A wire network of seven cells at flux 1/8 per square

· · 1 · ·
2 2 2 3 4
2 5 6 7 ·

Equal digits mark the unit squares of one cell, and thin wires follow the cells' outlines. With f = 1/8 flux quanta per square, bound the lowest eigenvalue λ of (−i d/ds − a)², where a is the vector potential along a wire and junctions are Kirchhoff. In a superconductor, λ sets the Little–Parks shift of Tc.

Bounds are rounded outwards (lower ones down, upper ones up). Percentages come from the printed bounds.

From the picture's lower left corner, the junctions are at A(2, 2), B(3, 2), C(4, 2), D(2, 1), E(3, 1), F(4, 1), G(1, 0), H(2, 0), I(3, 0). A ring of length P whose flux is δ from an integer costs at least (2πδ/P)². Share out each wire's kinetic energy among rings:

cells enclosed | wires | P | flux | level | share | share×level ≥
1 | AB AB′ | 4 | 1/8 | π²/256 | 3/5 | 0.0231
2 | AB AG BE DE DG | 10 | 1/2 | π²/100 | 1/10 | 0.0098
4 | CF CF′ | 4 | 1/8 | π²/256 | 1/2 | 0.0192
5 | DG DH GH | 4 | 1/8 | π²/256 | 1/5 | 0.0077
7 | EF EI FI | 4 | 1/8 | π²/256 | 1/2 | 0.0192
1, 2 | AB′ AG BE DE DG | 12 | 5/8 | π²/256 | 3/10 | 0.0115
2, 5 | AB AG BE DE DH GH | 10 | 5/8 | 9π²/1600 | 1/5 | 0.0111
3, 4 | BC BE CF′ EF | 6 | 1/4 | π²/144 | 1/10 | 0.0068
5, 6 | DE DG EI GH HI | 6 | 1/4 | π²/144 | 1/10 | 0.0068
2, 3, 6 | AB AG BC CF DG DH EF EI HI | 14 | 3/4 | π²/784 | 1/10 | 0.0012
3, 4, 7 | BC BE CF′ EI FI | 8 | 3/8 | 9π²/1024 | 1/10 | 0.0086
3, 6, 7 | BC BE CF DE DH FI HI | 8 | 3/8 | 9π²/1024 | 1/5 | 0.0173
5, 6, 7 | DE DG EF FI GH HI | 8 | 3/8 | 9π²/1024 | 1/10 | 0.0086
1, 2, 3, 4, 5, 6, 7 | AB′ AG BC CF′ FI GH HI | 16 | 5/4 | π²/1024 | 1/10 | 0.0009

No wire's shares may exceed 1 in all, and each wire collects share×level from every ring through it. The phase θ is for later.

wire | cells beside it | ℓ | θ = 2πf∫x dy | share used | cost per probability
AB | 1, 2 | 1 | 0 | 1 | 0.0231 + 0.0098 + 0.0111 + 0.0012 = 0.0452
AB′ | 1 | 3 | −π/4 | 1 | 0.0231 + 0.0115 + 0.0009 = 0.0355
AG | 2 | 5 | 0 | 4/5 | 0.0098 + 0.0115 + 0.0111 + 0.0012 + 0.0009 = 0.0345
BC | 3 | 1 | 0 | 3/5 | 0.0068 + 0.0012 + 0.0086 + 0.0173 + 0.0009 = 0.0348
BE | 2, 3 | 1 | −3π/4 | 1 | 0.0098 + 0.0115 + 0.0111 + 0.0068 + 0.0086 + 0.0173 = 0.0651
CF | 3, 4 | 1 | −π | 4/5 | 0.0192 + 0.0012 + 0.0173 = 0.0377
CF′ | 4 | 3 | −5π/4 | 4/5 | 0.0192 + 0.0068 + 0.0086 + 0.0009 = 0.0355
DE | 2, 6 | 1 | 0 | 1 | 0.0098 + 0.0115 + 0.0111 + 0.0068 + 0.0173 + 0.0086 = 0.0651
DG | 2, 5 | 2 | −π/4 | 9/10 | 0.0098 + 0.0077 + 0.0115 + 0.0068 + 0.0012 + 0.0086 = 0.0456
DH | 5, 6 | 1 | −π/2 | 7/10 | 0.0077 + 0.0111 + 0.0012 + 0.0173 = 0.0373
EF | 3, 7 | 1 | 0 | 4/5 | 0.0192 + 0.0068 + 0.0012 + 0.0086 = 0.0358
EI | 6, 7 | 1 | −3π/4 | 4/5 | 0.0192 + 0.0068 + 0.0012 + 0.0086 = 0.0358
FI | 7 | 2 | −π | 1 | 0.0192 + 0.0086 + 0.0173 + 0.0086 + 0.0009 = 0.0546
GH | 5 | 1 | 0 | 7/10 | 0.0077 + 0.0111 + 0.0068 + 0.0086 + 0.0009 = 0.0351
HI | 6 | 1 | 0 | 3/5 | 0.0068 + 0.0012 + 0.0173 + 0.0086 + 0.0009 = 0.0348

The cheapest wire bounds the whole, so λ ≥ 0.0345, set by AG. From above, London's trial state has constant modulus. If its phase winds (0, 1, 0, 0, 0, 0, 0) times around the cells, its loop currents 2πj obey Kirchhoff's equations, with lengths as resistances and winding − flux as the source:

4j₁ − j₂ = −1/8
−j₁ + 10j₂ − j₃ − 2j₅ − j₆ = 1 − 1/2
−j₂ + 4j₃ − j₄ − j₇ = −1/8
−j₃ + 4j₄ = −1/8
−2j₂ + 4j₅ − j₆ = −1/8
−j₂ − j₅ + 4j₆ − j₇ = −1/8
−j₃ − j₆ + 4j₇ = −1/8

Thus j ≈ (−0.0228, 0.0338, −0.0469, −0.0430, −0.0250, −0.0424, −0.0536), and Σj×(right side) ≈ 0.04611. Times 4π², over the total length 25, this gives λ ≤ 0.07282. The windings (0, 0, 0, 0, 0, 0, 0) give the next-lowest value, 0.1698.

Solving on each wire gives an exact count. The levels below k² number Σ⌊kℓ/π⌋ plus the negative pivots of the Hermitian matrix with diagonal Σ cot kℓ and off-diagonals −Σexp(iθ)/sin kℓ.

Here every kℓ is below π, so only the pivots count.

k | pivots, A to I | count
0.2646 | 4.93, 7.15, 6.32, 9.09, 10.4, 3.97, 4.75, 4.82, 0.0052 | 0
0.2647 | 4.92, 7.15, 6.32, 9.09, 10.4, 3.96, 4.75, 4.82, −0.00069 | 1

The count gives 0.070013 ≤ λ ≤ 0.070067. The rings reach 49% of that upper bound, and London's exceeds it by 3.9%.

The three methods at this and other fields:

flux f | rings' bound, best shares | λ | London's bound | windings
1/12 | 0.0347 | 0.0606 to 0.0607 | 0.0755 | (0, 0, 0, 0, 0, 0, 0)
1/8 | 0.0368 | 0.070013 to 0.070067 | 0.0729 | (0, 1, 0, 0, 0, 0, 0)
1/6 | 0.0478 | 0.0888 to 0.0889 | 0.105 | (0, 1, 0, 0, 0, 0, 0)
1/4 | 0.0815 | 0.148 to 0.149 | 0.282 | (0, 1, 0, 0, 0, 0, 0)
1/3 | 0.0409 | 0.173 to 0.174 | 0.379 | (0, 2, 0, 0, 0, 0, 1)
5/12 | 0.0857 | 0.187 to 0.188 | 0.431 | (0, 2, 1, 0, 0, 1, 0)
1/2 | 0.0907 | 0.188 to 0.189 | 0.457 | (0, 2, 0, 1, 1, 0, 1)